H₄³⁺ as an even chain, lowest δ state: a lower bound from the local energy, built term by term

An electron moves around these fixed nuclei, with positions (x, y, z) in bohr:
  1: charge 1 at (0, 0, −6)
  2: charge 1 at (0, 0, −2)
  3: charge 1 at (0, 0, 2)
  4: charge 1 at (0, 0, 6)
E is the lowest level that is odd in x and y. In atomic units, without the constant repulsion between the nuclei, H = −∇²/2 + V, where V is the sum over the nuclei of −(charge)/(distance from the nucleus). The lowest such state is χ = xy times a positive function, as it has no nodes beyond those that its symmetry forces. Since ∇²χ = 0, ∇²(χf) = χΔf, where Δf = ∇²f + 2∇χ·∇f/χ.
A variational calculation with many Gaussians gives E ≈ −0.4647 (computed). The task is to prove a lower bound without a basis set.

Terms that are alike share a coefficient, and are written as sums:
  Σ is over all the nuclei
  Σ_A is over nuclei 1 and 4
  Σ_B is over nuclei 2 and 3
  Σ_K is over the pairs (1, 2) and (4, 3), 4.0 apart
  Σ_L is over the pair (2, 3), 4.0 apart
Inside a sum, a is the electron's distance from the first nucleus and b from the second. So |∇a| = 1 and Δa = 6/a, and c = ∇a·∇b is the cosine of the angle between the directions to the two nuclei. Also r² = x² + y² + z².

The local energy of φ = χ exp(−S) is
  W = Hφ/φ = V + ΔS/2 − |∇S|²/2.
For any state ψ of this symmetry, integration by parts gives ⟨ψ|H − W|ψ⟩ = ∫|∇ψ − ψ∇φ/φ|²/2 ≥ 0, so E ≥ inf W (Barta's inequality). Here S must be finite inside the region. It may have cusps, but no kink across a surface, which would add a delta function to W. W is concave in the coefficients of S, so optimizing them is a convex problem with one constraint for each configuration, and only a few constraints are active. Adding a multiple of f to S changes W at the rate Δf/2 − ∇S·∇f. It can raise the best bound by at most its coefficient times the sum of these rates, weighted by the active constraints' Lagrange multipliers. Limits are for ε → 0⁺. Where W diverges, the constraint is that its leading coefficient is not negative, and the rates are those of that coefficient. The rates use the printed coefficients. Multipliers and optimized values are only computed. The multipliers add up to 1, apart from those where W diverges, and negligible ones are left out. “Proved” means that W ≥ the bound was verified for all configurations by interval arithmetic on boxes, with 1/r as a coordinate far away, and with each pole bounded through its coefficient. Proved bounds are rounded down, and the gaps and their percentages come from the bounds and E as printed.

Start with S = α Σ_A(a) + β Σ_B(a), a product of orbitals on all the nuclei. W's poles at the nuclei must not be negative, so α ≥ 1/3 and β ≥ 1/3. But far away all the ∇a are parallel, so |∇S|² tends to at least 16/9, and the best bound is only −8/9. S needs each cusp only near its own nucleus.

Each new term comes from a scan of simple ones, with additive constants sized from the variational calculation. Every candidate in turn is added, with all the coefficients roughly optimized, and one is picked by how close its bound comes to the computed E, with a penalty for a long formula. The other candidates shown are sampled afterwards, favouring those that gain, but leaving out any that beat it or nearly tie. Pairs of the candidates shown are tried too, though some may be skipped. A pair is kept only if it looks clearly better than those tried that include the term picked and have no tiny coefficient. The search also tries dropping a term that it added earlier, or changing any additive constant in it. These tries are reported only when they are adopted.

Round 1. About 120 candidates are tried for a term γf, including these:
  f = Σ_L((a − b)²/(a + b)²), Δf = Σ_L(12(a − b)/(a(a + b)²) − 12(a − b)/(b(a + b)²) + 4(1 − c)/(a + b)² − 12(a − b)²/(a(a + b)³) − 12(a − b)²/(b(a + b)³) + 12(1 + c)(a − b)²/(a + b)⁴).
  f = ln(0.5 Σ_A(exp(−0.4a)) + Σ_B(exp(−0.4a))).
  f = Σ_K(ln(a + b)), Δf = Σ_K(6/(a(a + b)) + 6/(b(a + b)) − 2(1 + c)/(a + b)²).
  f = Σ_K(1/(a + b)), Δf = Σ_K(−6/(a(a + b)²) − 6/(b(a + b)²) + 4(1 + c)/(a + b)³).
  f = Σ_K((a − b)⁴), Δf = Σ_K(24(a − b)³/a − 24(a − b)³/b + 24(1 − c)(a − b)²).
  f = Σ_K(ln(50 + (a − b)²)), Δf = Σ_K(12(a − b)/(a(50 + (a − b)²)) − 12(a − b)/(b(50 + (a − b)²)) + 4(1 − c)/(50 + (a − b)²) + 8(a − b)²(c − 1)/(50 + (a − b)²)²).
With all the coefficients optimized again:
  f | best γ | bound
  Σ_L((a − b)²/(a + b)²) | −0.24 | −0.6104
  ln(0.5 Σ_A(exp(−0.4a)) + Σ_B(exp(−0.4a))) | −0.88 | −0.4683
  Σ_K(ln(a + b)) | 2.0 | −0.5112
  Σ_K(1/(a + b)) | −12 | −0.5408
  Σ_K((a − b)⁴) | −0.0025 | −0.5395
  Σ_K(ln(50 + (a − b)²)) | −1.3 | −0.5484
Keep ln(0.5 Σ_A(exp(−0.4a)) + Σ_B(exp(−0.4a))), so that S = α Σ_A(a) + β Σ_B(a) + γ ln(0.5 Σ_A(exp(−0.4a)) + Σ_B(exp(−0.4a))).
With γ = −0.88, β = 0.1 and α = 0.156, E ≥ −0.4684 is proved, which leaves a gap of 0.0037 to the computed E.
At the optimum, the active constraints are:
  (1) (4, 0, 0), 4.5 from nuclei 2 and 3: multiplier 0.86
  (2) (0, 0, 9.4), 3.4 from nucleus 4: multiplier 0.14

Round 2. About 100 candidates are tried for a term δf, including these:
  f = Σ_K(1/(20 + ab)), Δf = Σ_K(−6a/(b(20 + ab)²) − 6b/(a(20 + ab)²) − 2c/(20 + ab)² + 2a²/(20 + ab)³ + 2b²/(20 + ab)³ + 4abc/(20 + ab)³).
  f = ln(Σ(1/(100 + a²))), for which, with m for the sum, ∇m = Σ((−2a/(100 + a²)²)∇a), Δm = Σ(8a²/(100 + a²)³ − 14/(100 + a²)²) and Δf = Δm/m − |∇m|²/m².
  f = ln(Σ(1/(30 + a²))), for which, with m for the sum, ∇m = Σ((−2a/(30 + a²)²)∇a), Δm = Σ(8a²/(30 + a²)³ − 14/(30 + a²)²) and Δf = Δm/m − |∇m|²/m².
  f = Σ_L(ln(20 + (a − b)²)), Δf = Σ_L(12(a − b)/(a(20 + (a − b)²)) − 12(a − b)/(b(20 + (a − b)²)) + 4(1 − c)/(20 + (a − b)²) + 8(a − b)²(c − 1)/(20 + (a − b)²)²).
  f = z²/√(50 + r²), Δf = −11z²/((50 + r²)√(50 + r²)) + 3r²z²/((50 + r²)²√(50 + r²)) + 2/√(50 + r²).
With all the coefficients optimized again:
  f | rates at (1), (2) | weighted sum | best δ | bound
  Σ_K(1/(20 + ab)) | 0.00050, 0.0020 | 0.00071 | 1.8 | −0.4671
  ln(Σ(1/(100 + a²))) | −0.0084, 0.028 | −0.0033 | −0.84 | −0.4664
  ln(Σ(1/(30 + a²))) | −0.0084, 0.033 | −0.0026 | −0.28 | −0.4678
  Σ_L(ln(20 + (a − b)²)) | 0.040, −0.032 | 0.030 | 0.087 | −0.4666
  z²/√(50 + r²) | 0.12, −1.1 | −0.051 | −0.019 | −0.4676
Keep ln(Σ(1/(100 + a²))), so that S = α Σ_A(a) + β Σ_B(a) + γ ln(0.5 Σ_A(exp(−0.4a)) + Σ_B(exp(−0.4a))) + δ ln(Σ(1/(100 + a²))).
With δ = −0.8, γ = −0.86, β = 0.0916 and α = 0.132, E ≥ −0.46642 is proved, which leaves a gap of 0.0017.
At the optimum, the active constraints are:
  (1) (3.9, 0, 4.2), 4.3 from nucleus 4: multiplier 0.46
  (2) (5.3, 0, 0), 5.7 from nuclei 2 and 3: multiplier 0.44
  (3) (1.1, 0, 0), 2.3 from nuclei 2 and 3: multiplier 0.1

Round 3. About 90 candidates are tried for a term ηf, including these:
  f = z²/(5 + r²)², Δf = 2/(5 + r²)² − 44z²/(5 + r²)³ + 24r²z²/(5 + r²)⁴.
  f = Σ_K((a − b)⁴).
  f = Σ_B(1/(50 + a²)), Δf = Σ_B(8a²/(50 + a²)³ − 14/(50 + a²)²).
  f = Σ_K(ln(a² + b²)), Δf = Σ_K(28/(a² + b²) − 4a²/(a² + b²)² − 4b²/(a² + b²)² − 8abc/(a² + b²)²).
  f = z²/(20 + r²)², Δf = 2/(20 + r²)² − 44z²/(20 + r²)³ + 24r²z²/(20 + r²)⁴.
With all the coefficients optimized again:
  f | rates at (1), (2), (3) | weighted sum | best η | bound
  z²/(5 + r²)² | −0.000047, 0.00091, 0.026 | 0.0030 | 0.23 | −0.46582
  Σ_K((a − b)⁴) | −6.9, 19, −310 | −26 | −0.000047 | −0.46563
  Σ_B(1/(50 + a²)) | 0.00045, 0.00062, −0.0039 | 0.000090 | 3.8 | −0.46617
  Σ_K(ln(a² + b²)) | −0.036, −0.099, 0.44 | −0.016 | −0.017 | −0.46612
  z²/(20 + r²)² | −0.00054, 0.00043, 0.0022 | 0.00016 | 2.4 | −0.46621
Keep Σ_K((a − b)⁴), so that S = α Σ_A(a) + β Σ_B(a) + γ ln(0.5 Σ_A(exp(−0.4a)) + Σ_B(exp(−0.4a))) + δ ln(Σ(1/(100 + a²))) + η Σ_K((a − b)⁴).
With η = −0.000047, δ = −1, γ = −0.794, β = 0.0917 and α = 0.1368, E ≥ −0.46566 is proved, which leaves a gap of 0.00096.
At the optimum, the active constraints are:
  (1) (5.6, 0, 0), 5.9 from nuclei 2 and 3: multiplier 0.52
  (2) (3.7, 0, 4.9), 3.9 from nucleus 4: multiplier 0.25
  (3) (2.6, 0, 0), 3.3 from nuclei 2 and 3: multiplier 0.22
  (4) (0, 0, 3), 1.0 from nucleus 3: multiplier 0.01

Round 4. About 90 candidates are tried for a term ζf, including these:
  f = Σ_L(ln(5 + (a − b)²)), Δf = Σ_L(12(a − b)/(a(5 + (a − b)²)) − 12(a − b)/(b(5 + (a − b)²)) + 4(1 − c)/(5 + (a − b)²) + 8(a − b)²(c − 1)/(5 + (a − b)²)²).
  f = z²/(20 + r²)².
  f = Σ_L(ln(50 + (a − b)²)), Δf = Σ_L(12(a − b)/(a(50 + (a − b)²)) − 12(a − b)/(b(50 + (a − b)²)) + 4(1 − c)/(50 + (a − b)²) + 8(a − b)²(c − 1)/(50 + (a − b)²)²).
  f = Σ_L(ab/(a + b)), Δf = Σ_L(6a/(b(a + b)) + 6b/(a(a + b)) + 2c/(a + b) − 2a(4 + c)/(a + b)² − 2b(4 + c)/(a + b)² + 4ab(1 + c)/(a + b)³).
With all the coefficients optimized again:
  f | rates at (1), (2), (3), (4) | weighted sum | best ζ | bound
  Σ_L(ln(5 + (a − b)²)) | 0.090, −0.074, 0.30, −0.91 | 0.085 | 0.0064 | −0.46527
  z²/(20 + r²)² | 0.00038, −0.00055, 0.0014, −0.0067 | 0.00030 | 1.6 | −0.46538
  Σ_L(ln(50 + (a − b)²)) | 0.0090, −0.016, 0.030, −0.29 | 0.0044 | 0.049 | −0.46556
  Σ_L(ab/(a + b)) | −0.097, −0.067, 0.19, 1.7 | −0.0084 | no gain (meaning under about 1% of what is left to gain)
Keep Σ_L(ln(5 + (a − b)²)), so that S = α Σ_A(a) + β Σ_B(a) + γ ln(0.5 Σ_A(exp(−0.4a)) + Σ_B(exp(−0.4a))) + δ ln(Σ(1/(100 + a²))) + η Σ_K((a − b)⁴) + ζ Σ_L(ln(5 + (a − b)²)).
With ζ = 0.006, η = −0.00004, δ = −0.97, γ = −0.816, β = 0.0879 and α = 0.1374, E ≥ −0.46528 is proved, which leaves a gap of 0.00058.
At the optimum, the active constraints are:
  (1) (5.4, 0, 1.6), 5.4 from nucleus 3: multiplier 0.56
  (2) (4, 0, 4.2), 4.4 from nucleus 4: multiplier 0.23
  (3) (2.52, 0, 0.77), 2.8 from nucleus 3: multiplier 0.18
  (4) (0.8, 0, 3), 1.3 from nucleus 3: multiplier 0.03

Round 5. About 80 candidates are tried for a term κf, including these:
  f = Σ_L(ln(a² + b²)), Δf = Σ_L(28/(a² + b²) − 4a²/(a² + b²)² − 4b²/(a² + b²)² − 8abc/(a² + b²)²).
  f = Σ_B(ln(50 + a²)), Δf = Σ_B(14/(50 + a²) − 4a²/(50 + a²)²).
  f = Σ_K(1/(a² + b²)), Δf = Σ_K(−28/(a² + b²)² + 8a²/(a² + b²)³ + 8b²/(a² + b²)³ + 16abc/(a² + b²)³).
One more from the sample is left out, because its weighted sum of rates is unreliable.
With all the coefficients optimized again:
  f | rates at (1), (2), (3), (4) | weighted sum | best κ | bound
  Σ_L(ln(a² + b²)) | −0.079, −0.066, 0.27, 0.22 | −0.0042 | −0.011 | −0.46524
  Σ_B(ln(50 + a²)) | −0.043, −0.029, 0.13, 0.14 | −0.0032 | −0.12 | −0.46507
  Σ_K(1/(a² + b²)) | 0.0019, 0.0021, −0.0017, −0.095 | −0.0016 | −0.046 | −0.46524
Keep Σ_B(ln(50 + a²)), so that S = α Σ_A(a) + β Σ_B(a) + γ ln(0.5 Σ_A(exp(−0.4a)) + Σ_B(exp(−0.4a))) + δ ln(Σ(1/(100 + a²))) + η Σ_K((a − b)⁴) + ζ Σ_L(ln(5 + (a − b)²)) + κ Σ_B(ln(50 + a²)).
With κ = −0.11, ζ = 0.006, η = −0.000044, δ = −1.19, γ = −0.774, β = 0.101 and α = 0.14, E ≥ −0.46509 is proved, which leaves a gap of 0.00039.

In all, S = 0.14 Σ_A(a) + 0.101 Σ_B(a) − 0.774 ln(0.5 Σ_A(exp(−0.4a)) + Σ_B(exp(−0.4a))) − 1.19 ln(Σ(1/(100 + a²))) − 0.000044 Σ_K((a − b)⁴) + 0.006 Σ_L(ln(5 + (a − b)²)) − 0.11 Σ_B(ln(50 + a²))
gives E ≥ −0.46509. The gap is 0.084% of the binding energy, −E.